Moment hierarchy for the mixed-field Ising antiferromagnet on a 1/6-depleted body-centred cubic lattice, J = (1, 0.4, 1), g = 2.5, h = 2.5

Spins 1/2 with Pauli matrices X, Y, Z sit on an infinite body-centred cubic lattice with 1/6 of its sites removed. Its 3D cell has five sites (A1, A2, B1, B2, C), and B1(−1,0,0) is B1 shifted by (−1,0,0) cells. Each cell's 16 bonds form three symmetry classes:
class 1, J₁ = 1: A1–B1, A1–B1(−1,0,0), A1–B1(0,1,0), A1–B1(−1,1,0), A2–B2, A2–B2(−1,0,0), A2–B2(0,−1,0), A2–B2(−1,−1,0) (making sheets)
class 2, J₂ = 0.4: A1–C(0,0,−1), A1–C(−1,0,−1), A2–C, A2–C(−1,0,0) (making one-dimensional strands)
class 3, J₃ = 1: A1–B2, A1–B2(−1,0,0), A2–B1, A2–B1(−1,0,0) (making chains)
H = Σ J ZᵢZⱼ − h Σ Xᵢ − g Σ Zᵢ counts each bond once, with g = 2.5 and h = 2.5. Bound the ground-state energy per site, e.

Bounds and proved ranges are rounded outwards (lower ends down, upper ends up). Gaps and percentages come from the printed numbers.

Let z₁, z₂, z₃ be the means of ⟨ZZ⟩ over each class, x(A), x(B), x(C) those of ⟨X⟩ over each letter's sites and m(A), m(B), m(C) those of ⟨Z⟩ over each letter's sites. Then e = 1.6 z₁ + 0.32 z₂ + 0.8 z₃ − x(A) − x(B) − 0.5 x(C) − m(A) − m(B) − 0.5 m(C). Squares give a first bound. Products are symmetrized, so that anticommuting strings cancel, and a string outside H is bounded by ±1.
Call A1 site 0 and B1, B1(−1,0,0), B1(0,1,0), B1(−1,1,0), C(0,0,−1), C(−1,0,−1), B2, B2(−1,0,0) sites 1 to 8, with T₁ = Z₀Z₁+Z₀Z₂+Z₀Z₃+Z₀Z₄, T₂ = Z₀Z₅+Z₀Z₆, T₃ = Z₀Z₇+Z₀Z₈, T₄ = X₀ and T₅ = Z₀. For V = −1.51 − 0.22 T₁ − 0.21 T₃ + T₄ + 0.36 T₅,
  0 ≤ V² = 2.2801 + 0.6644 T₁ + 0.6342 T₃ − 3.02 T₄ − 1.0872 T₅ + 0.0484 T₁² + 0.0924 T₁T₃ − 0.44 T₁T₄ − 0.1584 T₁T₅ + 0.0441 T₃² − 0.42 T₃T₄ − 0.1512 T₃T₅ + T₄² + 0.72 T₄T₅ + 0.1296 T₅².
On average T₁ = 4z₁, T₃ = 2z₃, T₄ = x(A), T₅ = m(A), T₁² ≤ 16, T₁T₃ ≤ 8, T₁T₄ = 0, T₁T₅ = 4m(B), T₃² ≤ 4, T₃T₄ = 0, T₃T₅ = 2m(B), T₄² = 1, T₄T₅ = 0 and T₅² = 1, so 2.6576 z₁ + 1.2684 z₃ − 3.02 x(A) − 1.0872 m(A) − 0.936 m(B) ≥ −5.0997.
Call B1 site 0 and A1, A1(1,0,0), A1(0,−1,0), A1(1,−1,0), A2, A2(1,0,0) sites 1 to 6, with T₁ = Z₀Z₁+Z₀Z₂+Z₀Z₃+Z₀Z₄, T₂ = Z₀Z₅+Z₀Z₆, T₃ = X₀ and T₄ = Z₀. For V = −1.75 − 0.18 T₁ − 0.19 T₂ + T₃ + 0.69 T₄,
  0 ≤ V² = 3.0625 + 0.63 T₁ + 0.665 T₂ − 3.5 T₃ − 2.415 T₄ + 0.0324 T₁² + 0.0684 T₁T₂ − 0.36 T₁T₃ − 0.2484 T₁T₄ + 0.0361 T₂² − 0.38 T₂T₃ − 0.2622 T₂T₄ + T₃² + 1.38 T₃T₄ + 0.4761 T₄².
On average T₁ = 4z₁, T₂ = 2z₃, T₃ = x(B), T₄ = m(B), T₁² ≤ 16, T₁T₂ ≤ 8, T₁T₃ = 0, T₁T₄ = 4m(A), T₂² ≤ 4, T₂T₃ = 0, T₂T₄ = 2m(A), T₃² = 1, T₃T₄ = 0 and T₄² = 1, so 2.52 z₁ + 1.33 z₃ − 3.5 x(B) − 1.518 m(A) − 2.415 m(B) ≥ −5.7486.
Call C site 0 and A2, A1(0,0,1), A2(1,0,0), A1(1,0,1) sites 1 to 4, with T₁ = Z₀Z₁+Z₀Z₂+Z₀Z₃+Z₀Z₄, T₂ = X₀ and T₃ = Z₀. For V = −1.64 − 0.16 T₁ + T₂ + T₃,
  0 ≤ V² = 2.6896 + 0.5248 T₁ − 3.28 T₂ − 3.28 T₃ + 0.0256 T₁² − 0.32 T₁T₂ − 0.32 T₁T₃ + T₂² + 2T₂T₃ + T₃².
On average T₁ = 4z₂, T₂ = x(C), T₃ = m(C), T₁² ≤ 16, T₁T₂ = 0, T₁T₃ = 4m(A), T₂² = 1, T₂T₃ = 0 and T₃² = 1, so 2.0992 z₂ − 3.28 x(C) − 1.28 m(A) − 3.28 m(C) ≥ −5.0992.
Multiplying by 0.3311, 2/7 and 0.1524 and adding gives e ≥ −4.10809 + R, with the remainder R = 0.00007 z₁ + 0.00009 z₂ + 0.00004 z₃ − 0.00008 x(A) − 0.00013 x(C) − 0.01125 m(A) − 0.0001 m(B) − 0.00013 m(C) (rounded away from zero). Since z₁ ≥ −1, z₂ ≥ −1, z₃ ≥ −1, x(A) ≤ 1, x(C) ≤ 1, m(A) ≤ 1, m(B) ≤ 1 and m(C) ≤ 1, R ≥ −0.01189. So e ≥ −4.1200.

Any state bounds e from above. These repeat a unit along the given cell vectors, perhaps with commuting or disjoint gates on top, so that interval arithmetic can evaluate them on the infinite lattice.
optimized unit | repeated by | e ≤
five unentangled spins | (1,0,0) (0,1,0) (0,0,1) | −3.7971
five spins with 16 commuting gates exp(−iθSᶻSᶻ), one a bond, in local axes | (1,0,0) (0,1,0) (0,0,1) | −3.8011
one 16-site and four 1-site clusters | (2,1,0) (1,0,1) (1,−1,−1) | −3.7993
one 16-site and four 1-site clusters joined by five 4-site gates | (2,1,0) (2,−1,0) (0,1,1) | −3.8003

The matrix ⟨P†Q⟩ over any list of operators is positive semidefinite in every state. A ground state averaged over symmetries keeps its energy, so entries can be equated under translations and 8 point operations, and many vanish or coincide by spin symmetries and time reversal. Optimizing over the remaining entries, or moments, is a semidefinite program, whose dual certificate is verified in interval arithmetic. Lists are centred on A1, B1 and C, with 1 included, and reach is the sum of an operator's sites' distances from the centre, in bonds. For example, with A1, B1, C(0,0,−1), B2 as sites 0 to 3, the matrix's real part includes
P \ Q | Z₀ | Z₁ | Z₂ | Z₃ | iY₀
Z₀ | 1 | z₁ | z₂ | z₃ | x(A)
Z₁ | z₁ | 1 | ⟨Z₁Z₂⟩ | ⟨Z₁Z₃⟩ | 0
Z₂ | z₂ | ⟨Z₁Z₂⟩ | 1 | ⟨Z₂Z₃⟩ | 0
Z₃ | z₃ | ⟨Z₁Z₃⟩ | ⟨Z₂Z₃⟩ | 1 | 0
iY₀ | x(A) | 0 | 0 | 0 | 1

rung | operators added (how many at each centre) | moments | e ≥ | relative gap to −3.8011 | seconds
1 | X, Y, Z to reach 1 (27+21+15); H's own bond strings to reach 1 (8+6+4) | 141 | −3.8077 | 0.17% | <0.1
2 | H's own bond strings to reach 3 (44+48+32) | 483 | −3.8069 | 0.15% | 0.3
3 | other Pauli strings on bonds to reach 1 (64+48+32) | 1141 | −3.8021 | 0.026% | 1
4 | X, Y, Z to reach 2 (78+90+75) | 2430 | −3.8014 | 0.0079% | 7

Starting from rung 3's −3.8021, each group of operators is either dropped or extended by one shell, and the extensions' gains were used to choose rung 4:
operators | e ≥ if dropped | next reach (how many) | moments | e ≥ if extended
X, Y, Z | −3.8057 | 2 (78+90+75) | 2430 | −3.8014
H's own bond strings | −3.8025 | 5 (144+126+120) | 3117 | −3.8020
other Pauli strings on bonds | −3.8069 | not run | – | –

Rung 4 raises the −4.1200 worked out above to −3.8014, with a separate certificate that isn't printed. So −3.8014 ≤ e ≤ −3.8011. Minimizing and maximizing a mean under rung 3 and e ≤ −3.8011 bounds it too.
symmetry-averaged mean | rung 4, uncertified | best trial state | proved range
z₁ | −0.791 | −0.792 | −0.809 to −0.768
z₂ | −0.701 | −0.702 | −0.724 to −0.664
z₃ | −0.791 | −0.792 | not run
x(A) | 0.551 | 0.550 | not run
x(B) | 0.323 | 0.322 | not run
x(C) | 0.548 | 0.548 | not run
m(A) | −0.833 | −0.834 | not run
m(B) | 0.945 | 0.946 | not run
m(C) | 0.836 | 0.836 | 0.805 to 0.859
ZZ on A1–A2 (2 steps) | 0.695 | not run | 0.661 to 0.728
ZZ on A1–A1(1,0,0) (2 steps) | 0.696 | not run | 0.660 to 0.729
ZZ on A1–C (3 steps) | −0.697 | not run | not run
ZZ on A1–B1(1,0,0) (3 steps) | −0.788 | not run | not run
ZZ on A1–A1(2,0,0) (4 steps) | 0.696 | not run | not run

At other values of h, rung 3 and a state with commuting gates, its repeating unit and angles chosen afresh for each row, give these bounds, beside some of the rung's uncertified means:
h | e ≥ | e ≤ | relative gap | x(A) | x(B) | x(C) | ZZ on A1–A2
1 | −3.3142 | −3.3141 | 0.0030% | 0.23 | 0.12 | 0.24 | 0.95
1.5 | −3.4313 | −3.4312 | 0.0029% | 0.34 | 0.18 | 0.35 | 0.88
2 | −3.5941 | −3.5938 | 0.0083% | 0.45 | 0.25 | 0.46 | 0.80
3 | −4.0566 | −4.0518 | 0.12% | 0.65 | 0.42 | 0.64 | 0.58
3.5 | −4.3589 | −4.3451 | 0.32% | 0.74 | 0.53 | 0.72 | 0.47
4.5 | −5.1014 | −5.0553 | 0.91% | 0.87 | 0.76 | 0.85 | 0.29